Moment hierarchy for a compass–Γ-type model on the stacked kagome lattice, K = (1, 1), Γ = 1

Spins 1/2 with Pauli matrices σ = (X, Y, Z) sit on the infinite stacked kagome lattice (identical layers directly above each other). Its 3D cell has three sites (A1 to A3), and A2(1,−1,0) is A2 shifted by (1,−1,0) cells. Each cell's nine bonds form two symmetry classes:
class 1, K₁ = 1: x-bonds A1–A2(1,−1,0), A1–A3(0,−1,0), A2–A3(−1,0,0); y-bonds A1–A2, A1–A3, A2–A3 (in a layer, making sheets)
class 2, K₂ = 1: z-bonds A1–A1(0,0,1), A2–A2(0,0,1), A3–A3(0,0,1) (between layers, making chains)
H = Σ K σᵞᵢσᵞⱼ + Γ Σ (σᵅᵢσᵝⱼ + σᵝᵢσᵅⱼ) counts each bond once, with Γ = 1. Here γ is the bond's own axis, and α and β are the other two. Bound the ground-state energy per site, e.

Bounds and proved ranges are rounded outwards (lower ends down, upper ends up). Gaps and percentages come from the printed numbers.

Let k₁, k₂ be the means of ⟨σᵞσᵞ⟩ over each class and g₁, g₂ those of ⟨σᵅσᵝ + σᵝσᵅ⟩ over each class. Then e = 2k₁ + k₂ + 2g₁ + g₂. A symmetry that permutes the bonds' axes permutes X, Y and Z with them, by a rotation that includes time reversal if the permutation is odd. One bond is diagonal in Bell states, with levels −1, −1, −1, 3. Term by term, e ≥ −3 × 1 = −3.0000.

Any state bounds e from above. These repeat a unit along the given cell vectors, perhaps with commuting or disjoint gates on top, so that interval arithmetic can evaluate them on the infinite lattice.
optimized unit | repeated by | e ≤
twelve unentangled spins | (1,0,0) (1,−2,1) (0,0,2) | −2.0253
twelve spins with 36 commuting gates exp(−iθSᶻSᶻ), one a bond, in local axes | (1,0,0) (1,−2,1) (0,0,2) | −2.0617
one 12-site cluster | (1,0,0) (1,−2,1) (0,0,2) | −2.0535
two 12-site clusters joined by eight 3-site gates | (1,0,2) (1,0,−2) (1,−2,1) | −2.0657

The matrix ⟨P†Q⟩ over any list of operators is positive semidefinite in every state. A ground state averaged over symmetries keeps its energy, so entries can be equated under translations and 24 point operations, and many vanish or coincide by spin symmetries and time reversal. Optimizing over the remaining entries, or moments, is a semidefinite program, whose dual certificate is verified in interval arithmetic. The list is centred on A1, with 1 included, and reach is the sum of an operator's sites' distances from the centre, in bonds. For example, with A1, A3(0,−1,0), A2, A1(0,0,1) as sites 0 to 3, the matrix's real part includes
P \ Q | X₀ | X₁ | Y₃ | iZ₀Y₂ | iZ₀Z₁
X₀ | 1 | k₁ | (1/2)g₂ | k₁ | (1/2)g₁
X₁ | k₁ | 1 | ⟨X₁Y₃⟩ | 0 | (1/2)g₁
Y₃ | (1/2)g₂ | ⟨X₁Y₃⟩ | 1 | 0 | 0
iZ₀Y₂ | k₁ | 0 | 0 | 1 | ⟨Z₁Y₂⟩
iZ₀Z₁ | (1/2)g₁ | (1/2)g₁ | 0 | ⟨Z₁Y₂⟩ | 1

rung | operators added (how many) | moments | e ≥ | relative gap to −2.0657 | uncertified k₁, k₂, g₁, g₂ | seconds
1 | X, Y, Z to reach 1 (21); H's own bond strings to reach 1 (18) | 32 | −2.7765 | 34% | −0.16, −0.40, −0.73, −0.60 | <0.1
2 | X, Y, Z to reach 2 (75); H's own bond strings to reach 4 (126) | 572 | −2.6936 | 30% | −0.09, −0.40, −0.77, −0.58 | 0.6
3 | other Pauli strings on bonds to reach 2 (48) | 1185 | −2.3087 | 12% | −0.09, −0.45, −0.63, −0.40 | 1
4 | X, Y, Z to reach 3 (195) | 1416 | −2.2874 | 11% | −0.10, −0.45, −0.62, −0.41 | 5

Starting from rung 3's −2.3087, each group of operators is either dropped or extended by one shell, and the extensions' gains were used to choose rung 4:
operators | e ≥ if dropped | next reach (how many) | moments | e ≥ if extended
X, Y, Z | −2.4127 | 3 (195) | 1416 | −2.2874
H's own bond strings | −2.3291 | 5 (324) | 2873 | −2.3079
other Pauli strings on bonds | −2.6936 | 3 (204) | 3077 | −2.2929
Dropping other Pauli strings on bonds costs most, 0.3849 or 158% of that rung's gap. Of the extensions that were run, that of X, Y, Z gains most, 0.0213 or 8.8% of that rung's gap.

Rung 4 raises the −3.0000 found by hand to −2.2874, with a separate certificate that isn't printed. So −2.2874 ≤ e ≤ −2.0657, which is 0.0404 to 0.2621 below the unentangled state's −2.0253. Diagonalizing 12 sites with periods (1,0,1) (1,−1,−1) (0,1,−2) gives an uncertified −1.9961, which the upper bound rules out for the infinite lattice. Minimizing and maximizing a mean under rung 3 and e ≤ −2.0657 bounds it too.
symmetry-averaged mean | rung 4, uncertified | best trial state | proved range
k₁ | −0.099 | −0.038 | −0.277 to 0.269
k₂ | −0.445 | −0.519 | −0.818 to 0.278
g₁ | −0.619 | −0.573 | not run
g₂ | −0.405 | −0.325 | −1.094 to 0.107

At other values of Γ, rung 3 and a state with commuting gates, its repeating unit and angles chosen afresh for each row, give these bounds, beside the rung's uncertified means:
Γ | e ≥ | e ≤ | relative gap | k₁ | k₂ | g₁ | g₂
0.25 | −1.3737 | −1.2574 | 9.2% | −0.23 | −0.73 | −0.34 | −0.09
0.5 | −1.6156 | −1.4469 | 12% | −0.20 | −0.65 | −0.47 | −0.17
0.75 | −1.9275 | −1.7171 | 12% | −0.15 | −0.59 | −0.57 | −0.25
1.25 | −2.7562 | −2.4766 | 11% | −0.04 | −0.29 | −0.67 | −0.56
1.5 | −3.2584 | −2.9557 | 10% | 0.03 | −0.16 | −0.72 | −0.67
2 | −4.3774 | −3.9667 | 10% | 0.16 | −0.05 | −0.78 | −0.77